Counting the levels of a string-breaking potential for strangeonium

In the continuum in three dimensions, H = −2∇² + V(r), in GeV and GeV⁻¹, for two quarks of mass 0.5, with V(r) = −0.5/r + 2(1 − e^(−0.1r)). For E = 1.9, 1.7 and 1.4, limit the number N(ℓ) of levels below E with angular momentum ℓ, and the total Σ(2ℓ + 1)N(ℓ).

Limits and their constants are rounded outwards to the digits shown (lower ones down, upper ones up), before being turned into whole counts. The tables' limits and the percentages come from the printed numbers.

In t = ln r, N(ℓ) counts the levels of −d²/dt² − q below −λ², where λ = ℓ + ½ and q = r²(E − V)/2. At E = 1.9, q = r²e^(−0.1r) − 0.05r(r − 5), which peaks at r ≈ 16 and vanishes at 31.7. As q ≤ 42.89 ≤ 7.5², only ℓ ≤ 6 can count (Hardy). Each nodal interval needs its own share of ∫q₊^p dt, where q₊ = max(q, 0) (Bargmann for p = 1, otherwise Glaser–Martin–Grosse–Thirring):
∫q₊ dt ≈ 65.287, times 1/2, gives N ≤ 32.65/λ
∫q₊² dt ≈ 1953.6, times 3/16, gives N ≤ 366.3/λ³
∫q₊⁴ dt ≈ 2535900, times 945/8192, gives N ≤ 292600/λ⁷
∫√q₊ dt ≈ 14.928, times 2/π, gives N ≤ 9.51, as V is monotonic (Calogero–Cohn)
Solvable wells in t, with y ∝ r^b, give both limits. Morse's c + A(2y − y²) has ⌈(√A − √(λ² − c))/|b| − ½⌉ levels. Pöschl and Teller's c + Ay/(1 + y)² has ⌈(√(A + b²/4) − 2√(λ² − c))/b − ½⌉ levels. A negative count means none. Interval arithmetic proves:
(a) Aimed at ℓ = 4, y = r/16 allows q ≥ −17.45 + 60(2y − y²), so N ≥ ⌈7.245 − √(λ² + 17.45)⌉.
(b) Aimed at ℓ = 0, y = (r/17)^(5/4) allows q ≥ −2.32 + 43(2y − y²), so N ≥ ⌈4.745 − 4√(λ² + 2.32)/5⌉.
(c) Aimed at ℓ = 4, y = (r/15)^(5/2) allows q ≤ 7.7 + 144y/(1 + y)², so N ≤ ⌈4.326 − 4√(λ² − 7.7)/5⌉ for λ² > 7.7.
(d) Aimed at ℓ = 0, y = (r/13)² allows q ≤ 0.08 + 188y/(1 + y)², so N ≤ ⌈6.374 − √(λ² − 0.08)⌉.
The table has the three integral limits that depend on λ, which are to be rounded down, and the lettered ones, which are to be rounded up. Then come the range that all the limits prove, Calogero and Cohn's included, and the true N from a validated node count.
ℓ | p=1 | p=2 | p=4 | (a) | (b) | (c) | (d) | proved | N
0 | 65.3 | 2940 | 37500000 | 3.03 | 3.46 | none | 5.97 | 4–6 | 4
1 | 21.8 | 109 | 17200 | 2.80 | 3.03 | none | 4.91 | 4–5 | 4
2 | 13.1 | 23.5 | 480 | 2.37 | 2.40 | none | 3.90 | 3–4 | 3
3 | 9.33 | 8.55 | 45.5 | 1.79 | 1.69 | 2.62 | 2.89 | 2–3 | 2
4 | 7.26 | 4.02 | 7.84 | 1.10 | 0.94 | 1.50 | 1.89 | 2 | 2
5 | 5.94 | 2.21 | 1.93 | 0.33 | 0.17 | 0.53 | 0.89 | 1 | 1
6 | 5.03 | 1.34 | 0.60 | −0.49 | −0.60 | −0.37 | −0.11 | 0 | 0
The total, 74, is bracketed by 4 + 12 + 15 + 14 + 18 + 11 = 74 and 6 + 15 + 20 + 21 + 18 + 11 = 91. For ℓ ≤ 6, Bargmann alone allows 439, and all the integrals 184. Numerically, as λ rises from ½, N drops at λ ≈ 1.93, 3.38, 4.71 and 5.96. These have Σλ ≈ 15.98 and Σλ³ ≈ 362.0, which are 49% and 99% of their Lieb–Thirring limits, 32.65 and 366.3.

At E = 1.7, q = r²e^(−0.1r) − 0.05r(3r − 5), which peaks at r ≈ 11 and vanishes at 19.8. As q ≤ 24.93 ≤ 5.5², only ℓ ≤ 4 can count. The integrals are about 34.403, 588.53, 255640 and 10.613, so N ≤ 17.21/λ, 110.4/λ³, 29490/λ⁷ and 6.76.
(a) Aimed at ℓ = 3, y = r/11 allows q ≥ −15.14 + 39(2y − y²), so N ≥ ⌈5.744 − √(λ² + 15.14)⌉.
(b) Aimed at ℓ = 0, y = (r/12)^(3/2) allows q ≥ −0.14 + 24(2y − y²), so N ≥ ⌈2.765 − 2√(λ² + 0.14)/3⌉.
(c) Aimed at ℓ = 3, y = (r/10)³ allows q ≤ 4.43 + 92y/(1 + y)², so N ≤ ⌈2.737 − 2√(λ² − 4.43)/3⌉ for λ² > 4.43.
(d) Aimed at ℓ = 0, y = (r/9.7)² allows q ≤ 0.08 + 104y/(1 + y)², so N ≤ ⌈4.624 − √(λ² − 0.08)⌉.
ℓ | p=1 | p=2 | p=4 | (a) | (b) | (c) | (d) | proved | N
0 | 34.5 | 884 | 3780000 | 1.82 | 2.34 | none | 4.22 | 3–5 | 3
1 | 11.5 | 32.8 | 1730 | 1.57 | 1.73 | none | 3.16 | 2–4 | 2
2 | 6.89 | 7.07 | 48.4 | 1.11 | 1.07 | 1.84 | 2.15 | 2 | 2
3 | 4.92 | 2.58 | 4.59 | 0.51 | 0.41 | 0.88 | 1.14 | 1 | 1
4 | 3.83 | 1.22 | 0.79 | −0.21 | −0.25 | 0.09 | 0.14 | 0 | 0
The total, 26, is bracketed by 3 + 6 + 10 + 7 = 26 and 5 + 12 + 10 + 7 = 34.

At E = 1.4, q = 0.25r − 0.3r² + r²e^(−0.1r), which peaks at r ≈ 7.7 and vanishes at 12.7. As q ≤ 11.6 ≤ 3.5², only ℓ ≤ 2 can count. The integrals are about 15.233, 119.48, 11143 and 7.0716, so N ≤ 7.617/λ, 22.41/λ³, 1286/λ⁷ and 4.51.
(a) Aimed at ℓ = 2, y = (r/7.7)^(5/4) allows q ≥ −3.6 + 15(2y − y²), so N ≥ ⌈2.598 − 4√(λ² + 3.6)/5⌉.
(b) Aimed at ℓ = 0, y = (r/7.7)^(3/2) allows q ≥ −0.18 + 11(2y − y²), so N ≥ ⌈1.711 − 2√(λ² + 0.18)/3⌉.
(c) Aimed at ℓ = 2, y = (r/7.1)³ allows q ≤ 2.15 + 39.6y/(1 + y)², so N ≤ ⌈1.657 − 2√(λ² − 2.15)/3⌉ for λ² > 2.15.
(d) Aimed at ℓ = 0, y = (r/5.8)^(5/2) allows q ≤ 0.19 + 60y/(1 + y)², so N ≤ ⌈2.639 − 4√(λ² − 0.19)/5⌉.
ℓ | p=1 | p=2 | p=4 | (a) | (b) | (c) | (d) | proved | N
0 | 15.3 | 180 | 165000 | 1.02 | 1.27 | none | 2.45 | 2–3 | 2
1 | 5.08 | 6.64 | 75.3 | 0.66 | 0.67 | 1.45 | 1.50 | 1–2 | 1
2 | 3.05 | 1.44 | 2.11 | 0.08 | 0.02 | 0.31 | 0.67 | 1 | 1
The total, 10, is bracketed by 2 + 3 + 5 = 10 and 3 + 6 + 5 = 14.